Weighted cluster bounds for the spinless t–V model on the square bilayer at n = 1/2

Spinless fermions move on an infinite two-dimensional lattice with sites A and B in each cell. Each cell's bonds, with the far end's cell offset in brackets, are of two types:
  α: A–A(1,0), B–B(1,0), A–A(0,1), B–B(0,1)
  β (between the layers): A–B
Each site has five bonds.

  H = Σ_bonds [−t T_ij + V q_i q_j],

with T_ij = c†_i c_j + h.c. and q_i = n_i − ½. Here t = 1 and V = 2. There are n = 1/2 fermions per site, or 1 per cell, and e is the ground-state energy per site. How well do clusters of 2 to 14 sites bound e from below?

Bounds are rounded outwards (lower ones down, upper ones up), and a tiny safety margin can shift even round values. Unless stated otherwise, gaps and percentages come from the printed numbers.

Single bonds. First write H as a sum of two-site operators h.
  α, 4 per cell: h = −T_12 + 2 q_1 q_2. With N = 0 to 2 fermions the lowest levels are 0.5, −1.5 and 0.5.
  β, 1 per cell: the same h as α.
The minima add, so e ≥ [4 × (−1.5) − 1.5]/2 = −3.7500.

Upper bounds come from trial states. Uncorrelated sites, filled at random, have energy 0. A Hartree–Fock state in a doubled cell (densities that differ by up to 0.88 on equivalent sites) gives e ≤ −1.5299. Separate strips holding 13/15 of the bonds, in matrix-product states of bond dimension 50, give e ≤ −1.3690. A gap is the distance from a lower bound to −1.5299, relative to the energy 1.5299 gained over the uncorrelated sites.

Anderson's clusters. Averaging a ground state over the lattice's symmetries keeps its energy and gives equivalent terms equal means. All sites are equivalent. So if a cluster operator h has the same total coefficient, for each type of term, as one cell of H, then 2e = ⟨h⟩, which is at least the lowest level λ of h over all sectors of particle number. Particle–hole symmetry makes a chemical potential unnecessary. A cluster's means refer to the lowest state of h, or to a mixture if there are several. The table gives the lower bound on e when each total is shared equally, and when the shares are optimized. Sites are named by position, so B10 is site B of cell (1,0).
row | sites | shape | bonds | largest sector | equal weights | optimized | gap | seconds
(a) | A00 B00 A01 | path | 1α 1β | 3 | −3.0528 | −3.0528 | 99.5% | <0.1
(b) | A00 B00 A01 B01 | 4-ring | 2α 2β | 6 | −3.0156 | −3.0156 | 97% | <0.1
(c) | A00 B00 A01 A10 | star | 2α 1β | 6 | −2.1643 | −2.1643 | 41% | <0.1
(d) | A00 B00 A01 B01 A10 | 4-ring, one dangling site | 3α 2β | 10 | −2.3725 | −2.1270 | 39% | <0.1
(e) | A00 A01 B01 A02 A11 | star | 3α 1β | 10 | −1.8851 | −1.8851 | 23% | <0.1
(f) | A00 B00 A01 B01 A10 B10 | two 4-rings | 4α 3β | 20 | −2.2450 | −2.1029 | 37% | <0.1
(g) | A01 A10 A11 B11 A12 A21 | star | 4α 1β | 20 | −1.7501 | −1.7501 | 14% | <0.1
(h) | A00 B00 A01 B01 A10 B10 A11 | three 4-rings | 6α 3β | 35 | −1.9254 | −1.8450 | 21% | <0.1
(i) | A01 B01 A10 A11 B11 A12 A21 | 4-ring, three dangling sites | 5α 2β | 35 | −1.8968 | −1.7182 | 12% | <0.1
(j) | A00 B00 A01 B01 A10 B10 A11 B11 | six 4-rings | 8α 4β | 70 | −1.8388 | −1.8388 | 20% | <0.1
(k) | A01 B01 A10 A11 B11 A12 A21 B21 | two 4-rings, two dangling sites | 6α 3β | 70 | −1.8965 | −1.6960 | 11% | 0.1
(l) | A00 B00 A01 B01 A02 A10 B10 A11 B11 | six 4-rings, one dangling site | 9α 4β | 126 | −1.8075 | −1.7525 | 15% | 0.2
(m) | A01 B01 A10 B10 A11 B11 A12 B12 A21 | three 4-rings, one dangling site | 7α 4β | 126 | −1.8525 | −1.6678 | 9.0% | 0.1
(n) | A00 B00 A01 B01 A02 B02 A10 B10 A11 B11 | seven 4-rings | 10α 5β | 252 | −1.8116 | −1.7128 | 12% | 0.3
(o) | A01 B01 A10 B10 A11 B11 A12 B12 A21 B21 | four 4-rings | 8α 5β | 252 | −1.8196 | −1.6300 | 6.5% | 0.1
(p) | A00 B00 A01 B01 A02 B02 A10 B10 A11 B11 A12 B12 | eleven 4-rings | 14α 6β | 924 | −1.7301 | −1.6622 | 8.6% | 0.5
(q) | A01 B01 A02 A10 B10 A11 B11 A12 B12 A21 B21 A22 | six 4-rings | 12α 5β | 924 | −1.7680 | −1.6069 | 5.0% | 1
(r) | A00 B00 A01 B01 A02 B02 A10 B10 A11 B11 A12 B12 A21 B21 | twelve 4-rings | 16α 7β | 3432 | −1.7244 | −1.5942 | 4.2% | 5
(s) | A01 B01 A02 A10 B10 A11 B11 A12 B12 A13 A20 A21 B21 A22 | seven 4-rings, one dangling site | 15α 5β | 3432 | −1.7274 | −1.5851 | 3.6% | 21
With equal weights (d), (f), (h), (i), (j), (k), (l), (m), (n), (o) and (q) each lose to some smaller cluster. Optimized, (i) with 7 sites beats every equal-weight row. At equal size, optimized (c) beats (b), (e) beats (d), (g) beats (f), (i) beats (h), (k) beats (j), (m) beats (l), (o) beats (n), (q) beats (p) and (s) beats (r) despite having fewer bonds.

Number the sites as listed, from 1. Row (d) has bonds α 13 15 24, β 12 34. Its optimized weights round to
  h = −1.78 T_13 − 2 T_15 − 0.22 T_24 − 0.82 T_12 − 0.18 T_34 + 4.71 q_1 q_3 + 3.35 q_1 q_5 − 0.06 q_2 q_4 + 2.24 q_1 q_2 − 0.24 q_3 q_4.
With 0, 1, 2, … fermions the lowest levels are about 2.50, −4.258, −4.253, −4.253, −4.258, 2.50. The proved minimum gives e ≥ −4.2578/2 = −2.1289. A separate certificate, not shown, has less rounded coefficients, and its own minimum over all particle numbers gives −2.1270.

Row (f) has bonds α 13 15 24 26, β 12 34 56. Its optimized weights round to
  h = −4(T_13 + T_15 + T_24 + T_26)/4 − 0.93 T_12 − 0.07(T_34 + T_56)/2 + 8(q_1 q_3 + q_1 q_5 + q_2 q_4 + q_2 q_6)/4 + 2.94 q_1 q_2 − 0.94(q_3 q_4 + q_5 q_6)/2.
The levels are about 2.50, −2.39, −4.205, −4.206, −4.205, −2.39, 2.50. The proved minimum gives e ≥ −4.2058/2 = −2.1029.

Row (m) has bonds α 15 26 35 46 57 59 68, β 12 34 56 78. In its certificate, h is the sum over rows of the coefficient times the average of the operators.
operators | equal share | mean at equal shares (uncertified) | optimized coefficient, rounded
T_ij on α bonds, total −4:
  T_15, T_35, T_57 | 3/7 | 0.40 | −2.33
  T_26, T_46, T_68 | 3/7 | 0.48 | −0.77
  T_59 | 1/7 | 0.44 | −0.9
T_ij on β bonds, total −1:
  T_12, T_34, T_78 | 3/4 | 0.53 | −0.39
  T_56 | 1/4 | 0.01 | −0.61
q_i q_j on α bonds, total 8:
  q_1 q_5, q_3 q_5, q_5 q_7 | 3/7 | −0.15 | 5.4
  q_2 q_6, q_4 q_6, q_6 q_8 | 3/7 | −0.16 | 1.92
  q_5 q_9 | 1/7 | −0.16 | 0.68
q_i q_j on β bonds, total 2:
  q_1 q_2, q_3 q_4, q_7 q_8 | 3/4 | −0.19 | −1.45
  q_5 q_6 | 1/4 | −0.08 | 3.45
The levels are about 2.50, −2.94, −3.337, −3.300, −3.335, −3.335, −3.300, −3.337, −2.94, 2.50. The proved minimum gives e ≥ −3.3368/2 = −1.6684. A separate certificate with less rounded coefficients gives −1.6678. Equal weights let ⟨T_12⟩ exceed ⟨T_56⟩ by 0.52, and the optimum brings both to about 0.22.

Reweighting (m) gains 0.1847, or 57% of its gap at equal weights. By the unrounded bounds of separate runs, reweighting only q_i q_j gives 69% of that gain and only T_ij gives 40%.

The gap 0.1379 of (m) splits among the terms of H by the difference of their uncertified means:
term | coefficient per site | mean in the bound | in the best trial state | part of the gap
T_ij on α bonds | −2 | 0.347 | 0.205 | 0.284
T_ij on β bonds | −0.5 | 0.220 | 0.201 | 0.010
q_i q_j on α bonds | 4 | −0.178 | −0.204 | −0.104
q_i q_j on β bonds | 1 | −0.152 | −0.204 | −0.052

Result: −1.5851 ≤ e ≤ −1.5299, a gap of 3.6%. The lower bound comes from row (s), by a separate certificate that is not shown.